Hydrogen in a spherical cavity: hypervirial bounds

In atomic units, H = −½∇² − 1/r acts in the 3D continuum region r < 4, with ψ = 0 at r = 4. Use moments of the density to locate E, the second level with ℓ = 0, and its force on the wall at r = R = 4, meaning −∂E/∂R at fixed potential. Levels are counted within that sector.

Bounds, including intermediate ones, are rounded outwards (lower ones down, upper ones up). Gaps come from the printed numbers.

With r = 4x and e = 32E, u = r × (radial function) obeys −u″ + Qu = eu, where Q = −8/x. Let ∫u² dx = 1 and w = u′(1)². For g(0) = 0, the commutator with g∂ + ∂g gives ⟨Dg⟩ = g(1)w, where Dg = ½g‴ + 2(e − Q)g′ − Q′g. So
  g = x: w = 2e + 8⟨1/x⟩
  g = x²: w = 4e⟨x⟩ + 24
  g = x³: w = 6e⟨x²⟩ + 3 + 40⟨x⟩
  g = x⁴: w = 8e⟨x³⟩ + 12⟨x⟩ + 56⟨x²⟩
  g = x⁵: w = 10e⟨x⁴⟩ + 30⟨x²⟩ + 72⟨x³⟩
  g = x⁶: w = 12e⟨x⁵⟩ + 60⟨x³⟩ + 88⟨x⁴⟩
  g = x⁷: w = 14e⟨x⁶⟩ + 105⟨x⁴⟩ + 104⟨x⁵⟩
  g = x⁸: w = 16e⟨x⁷⟩ + 168⟨x⁵⟩ + 120⟨x⁶⟩
If Dg > 0 inside and g(1) ≤ 0, the two sides have opposite signs, so no level has that e. Dg is linear in e, so checking two energies excludes all between. The windows below are placed knowing the levels, from local-energy bounds.

g = x − 43x² + 276x³ − 765x⁴ + 1156x⁵ − 1008x⁶ + 479x⁷ − 96x⁸ has g(1) = 0 and
  x·Dg = e(2x − 172x² + 1656x³ − 6120x⁴ + 11560x⁵ − 12096x⁶ + 6706x⁷ − 1536x⁸) + 8 − 204x + 1860x² − 8160x³ + 22752x⁴ − 38409x⁵ + 33688x⁶ − 11520x⁷.
At e = −7 that is 8 − 218x + 3064x² − 19752x³ + 65592x⁴ − 119329x⁵ + 118360x⁶ − 58462x⁷ + 10752x⁸, which stays above 0.082 on 0 < x < 1, coming closest near x = 0.36.
At e = −4 that is 8 − 212x + 2548x² − 14784x³ + 47232x⁴ − 84649x⁵ + 82072x⁶ − 38344x⁷ + 6144x⁸, which stays above 1.4 on 0 < x < 1, coming closest near x = 0.09.
This excludes −7 ≤ e ≤ −4.

g = x − 28x² + 159x³ − 365x⁴ + 406x⁵ − 220x⁶ + 47x⁷ has g(1) = 0 and
  x·Dg = e(2x − 112x² + 954x³ − 2920x⁴ + 4060x⁵ − 2640x⁶ + 658x⁷) + 8 − 195x + 1980x² − 8260x³ + 16032x⁴ − 14425x⁵ + 4888x⁶.
At e = 0 that is 8 − 195x + 1980x² − 8260x³ + 16032x⁴ − 14425x⁵ + 4888x⁶, which stays above 0.3 on 0 < x < 1, coming closest near x = 0.46.
At e = 5 that is 8 − 185x + 1420x² − 3490x³ + 1432x⁴ + 5875x⁵ − 8312x⁶ + 3290x⁷, which stays above 0.4 on 0 < x < 1, coming closest near x = 0.10.
This excludes 0 ≤ e ≤ 5.

g = −10x² + 131x³ − 653x⁴ + 1660x⁵ − 2370x⁶ + 1927x⁷ − 835x⁸ + 150x⁹ has g(1) = 0 and
  x·Dg = e(−40x² + 786x³ − 5224x⁴ + 16600x⁵ − 28440x⁶ + 26978x⁷ − 13360x⁸ + 2700x⁹) + 153x − 2596x² + 13232x³ − 22680x⁴ − 6225x⁵ + 60128x⁶ − 62400x⁷ + 20400x⁸.
At e = 27 that is 153x − 3676x² + 34454x³ − 163728x⁴ + 441975x⁵ − 707752x⁶ + 666006x⁷ − 340320x⁸ + 72900x⁹, which stays above 0.16x on 0 < x < 1, coming closest near x = 0.75.
At e = 29 that is 153x − 3756x² + 36026x³ − 174176x⁴ + 475175x⁵ − 764632x⁶ + 719962x⁷ − 367040x⁸ + 78300x⁹, which stays above 0.15x on 0 < x < 1, coming closest near x = 0.78.
This excludes 27 ≤ e ≤ 29.

Local-energy bounds show that the second level is the only one between e = 5 and 27, with the next Δ ≈ 46.5 higher. For each degree of g, linear programs extend chains of excluded windows inwards from those two values until the steps become small, each aimed part of the way to the known level and checked exactly. On what is left, any g with g(1) = 1 puts w between the extremes of Dg.
degree | new windows | e ≥ | e ≤ | gap/Δ | w ≥ | w ≤ | seconds
4 | 0 | 5 | 27 | 0.47 | 34 | 87 | 0.06
6 | 0 | 5 | 27 | 0.47 | 34 | 83 | 0.09
8 | 5 | 9 | 27 | 0.39 | 44 | 82 | 0.2
10 | 26 | 12.6 | 15.2 | 0.056 | 51.2 | 56.4 | 0.8
12 | 25 | 12.9 | 14.0 | 0.024 | 51.7 | 54.1 | 0.9
14 | 2 | 12.9 | 14.0 | 0.024 | 51.8 | 54.0 | 0.3
16 | 2 | 13.00 | 13.95 | 0.020 | 51.9 | 54.0 | 0.4
The best of these give 0.406 ≤ E ≤ 0.436, and the force w/(2R³) = w/128 lies between 0.405 and 0.422.

The eigenfunction has e ≈ 13.45, ⟨1/x⟩ ≈ 3.246, ⟨x⟩ ≈ 0.5366 and ⟨x²⟩ ≈ 0.3520 (uncertified), so the first relation reads w ≈ 26.90 + 25.97 ≈ 52.9.